Temple and Schur bounds for Cr₄ as a cubane

All 4 sites are Cr³⁺ (s = 3/2). H = Σ J Sᵢ·Sⱼ over 6 bonds (model values, cm⁻¹):
J = 16 on 1–3, 2–4
J = 10 on 3–4
J = 9 on 2–3
J = 8 on 1–2, 1–4
Bound E(S), the lowest energy of total spin S, and find the ground state's spin.

Bounds are rounded outwards (lower ones down, upper ones up), and the terms of Schur's sum are rounded up. Errors and differences come from the printed numbers.

With S(…) summing spins, H is H₀ = 16 S₁·S₃ + 16 S₂·S₄ + 8 S(1,3)·S(2,4) plus V = S₂·S₃ + 2 S₃·S₄. If S(1,3) and S(2,4) have spins a and b, H₀ has Kambe's levels ε = 4 a(a+1) + 4 b(b+1) + 4 S(S+1) − 120. Piece by piece,
  S₃·S(2,4) ≥ −(3/2)×(3 + 1) = −6
  S₃·S₄ ≥ −(3/2)×(3/2 + 1) = −3.75
Pairs in several pieces get their full J: 2×1 = 2 on 3–4. So V ≥ −6 − 3.75 = −9.75.

By Weyl, a sector's nth level is at least its nth ε − 9.75; ρ is this bound for n = 2. Its first Kambe state has ⟨H⟩ = η ≥ E, where each bond of V adds J × projection factors × the dot product of the groups it joins. V's squared elements w to other states follow from 6j symbols, and only nonzero ones are listed. Temple gives E ≥ η − Σw/(ρ − η) if η < ρ. The Schur complement gives E ≥ L if L < ρ and Σ w/(ε − 9.75 − L) ≤ η − L.

S = 0, 4 multiplets: (a, b) = (0, 0) at ε = −120, (1, 1) at −104, (2, 2) at −72, (3, 3) at −24.
  η = −120 + 0 + 0 = −120, and ρ = −113.75.
  To (1, 1) at −104: w = (1 − 2)²×75/16 = 4.6875
  Temple: E ≥ −120 − 4.6875/6.25 ≥ −120.750.
  Schur: L = −120.677 works, as 4.6875/6.927 ≤ 0.6767 ≤ 0.677.

S = 1, 9 multiplets: (a, b) = (0, 1) at ε = −104, (1, 0) at −104, (1, 1) at −96, (1, 2) at −80, …
  η = −104 + 0 + 0 = −104. The lowest ε is degenerate, so Weyl's E ≥ −113.75 stands.

Diagonalization certifies −120.31753 ≤ E(0) ≤ −120.31752. Errors from that upper end, relative to η − E ≈ −120 + 120.31752 = 0.31752, with Schur and Ritz keeping the lowest Kambe states exactly:
  Weyl: ≥ −129.75 (2971%)
  Temple: ≥ −120.750 (136%)
  1 state: ≥ −120.677 (113%), ≤ −120 (100%)
  2 states: ≥ −120.31768 (0.050%), ≤ −120.3163 (0.38%)
  3 states: ≥ −120.31753 (<0.01%), ≤ −120.31752 (<0.01%)
Second-order perturbation theory, −120 − 4.6875/16 ≈ −120.293, is too high by 7.7% of η − E.

For other spins Weyl gives E(2) ≥ −89.75 from (1, 1), E(3) ≥ −49.75 from (1, 2), E(4) ≥ −1.75 from (2, 2), and no less for the rest. So S = 0 is lowest, by between −113.75 + 120.31752 = 6.56752 and −104 + 120.31753 = 16.31753 cm⁻¹.